Two coupled potential curves

(a) A particle on the line with two internal states has H = −d²/dx² + [[V₁, C], [C, V₂]] (ħ²/2m = 1), with V₁ = x² + 2x, V₂ = x² − 4x + 4 and C = 5. Enclose its lowest energy E₀.
(b) As in (a), with V₁ = x² + 4x.

Bounds are rounded outwards (lower ones down, upper ones up). Gaps and percentages come from the rounded numbers as printed.

(a) Each channel obeys −d²/dx² ≥ W′ − W² with a W of its own. So with Uᵢ = Vᵢ + Wᵢ′ − Wᵢ², H ≥ E if U₁ > E and (U₁ − E)(U₂ − E) ≥ C² everywhere.

The uncoupled oscillators' W₁ = x + 1 and W₂ = x − 2 give the constants 0 and 1, so E₀ ≥ 1/2 − √((1/2)² + 25) = 1/2 − √101/2 > −4.525.

Take W₁ = W₂ = x/2, and E = −47/16. Then
  U₁ − E = 3x²/4 + 2x + 55/16 = (3/4)(x + 4/3)² + 101/48
  U₂ − E = 3x²/4 − 4x + 119/16
  (U₁ − E)(U₂ − E) − C² = 9x⁴/16 − 3x³/2 + 5x²/32 + 9x/8 + 145/256 = (9/16)(x² − 4x/3 − 3/4)² + 1/4
so E₀ ≥ −47/16 > −2.938.

Take W₁ = 3x/4 + 1/8 and W₂ = x/2 − 5/12, and E = −17/6. Then
  U₁ − E = 7x²/16 + 29x/16 + 685/192 = (7/16)(x + 29/14)² + 71/42
  U₂ − E = 3x²/4 − 43x/12 + 1031/144
  (U₁ − E)(U₂ − E) − C² = 21x⁴/64 − 5x³/24 − 791x²/1152 + 37x/192 + 15035/27648 = (21/64)(x² − 20x/63 − 5/4)² + (507/13760)(x − 215/234)² + 20729x²/325080
so E₀ ≥ −17/6 > −2.834.

Upper bound. Put exp(−a(x − bᵢ)²/2) in channel i, with overlap exp(−a(b₁ − b₂)²/4). For a = 2/3, b₁ = −1/12 and b₂ = 2/3, the channels' energies are 1/3 + 3/4 − 23/144 = 133/144 and 1/3 + 3/4 + 16/9 = 103/36, and their coupling is 5e^(−3/32). So E₀ ≤ 545/288 − √((31/32)² + 25e^(−3/16)) < −2.762.

So −2.834 ≤ E₀ ≤ −2.762, a gap of 11% of the height above the lower adiabatic curve's minimum (0.628). Numerically (uncertified) E₀ ≈ −2.7681. On the same scale the lower bounds −4.525, −2.938 and −2.834 miss it by 280%, 27% and 10%, and the upper by 0.97%.

(b) The uncoupled oscillators' W₁ = x + 2 and W₂ = x − 2 give the constants −3 and 1, so E₀ ≥ −1 − √(2² + 25) = −1 − √29 > −6.386.

Take W₁ = W₂ = x/3 + 2/3, and E = −5. Then
  U₁ − E = 8x²/9 + 32x/9 + 44/9 = (8/9)(x + 2)² + 4/3
  U₂ − E = 8x²/9 − 40x/9 + 80/9
  (U₁ − E)(U₂ − E) − C² = 64x⁴/81 − 64x³/81 − 32x²/9 + 800x/81 + 1495/81 = (64/81)(x² − x/2 − 15/4)² + (176/81)(x + 35/22)² + 1645/891
so E₀ ≥ −5.

Take W₁ = 7x/8 + 3/2 and W₂ = x/4 + 1/8, and E = −53/12. Then
  U₁ − E = 15x²/64 + 11x/8 + 73/24 = (15/64)(x + 44/15)² + 41/40
  U₂ − E = 15x²/16 − 65x/16 + 1661/192
  (U₁ − E)(U₂ − E) − C² = 225x⁴/1024 + 345x³/1024 − 2895x²/4096 − 709x/1536 + 6053/4608 = (225/1024)(x² + 23x/30 − 2)² + (11/256)(x + 163/66)² + 17497/101376
so E₀ ≥ −53/12 > −4.417.

For a = 5/6, b₁ = −5/3 and b₂ = −7/6, the channels' energies are 5/12 + 3/5 − 35/9 = −517/180 and 5/12 + 3/5 + 361/36 = 497/45, and their coupling is 5e^(−5/96). So E₀ ≤ 1471/360 − √((167/24)² + 25e^(−5/48)) < −4.336.

So −4.417 ≤ E₀ ≤ −4.336, a gap of 9.1% of the height above the lower adiabatic curve's minimum (0.888). Numerically (uncertified) E₀ ≈ −4.3447. On the same scale the lower bounds −6.386, −5.000 and −4.417 miss it by 230%, 74% and 8.1%, and the upper by 0.98%.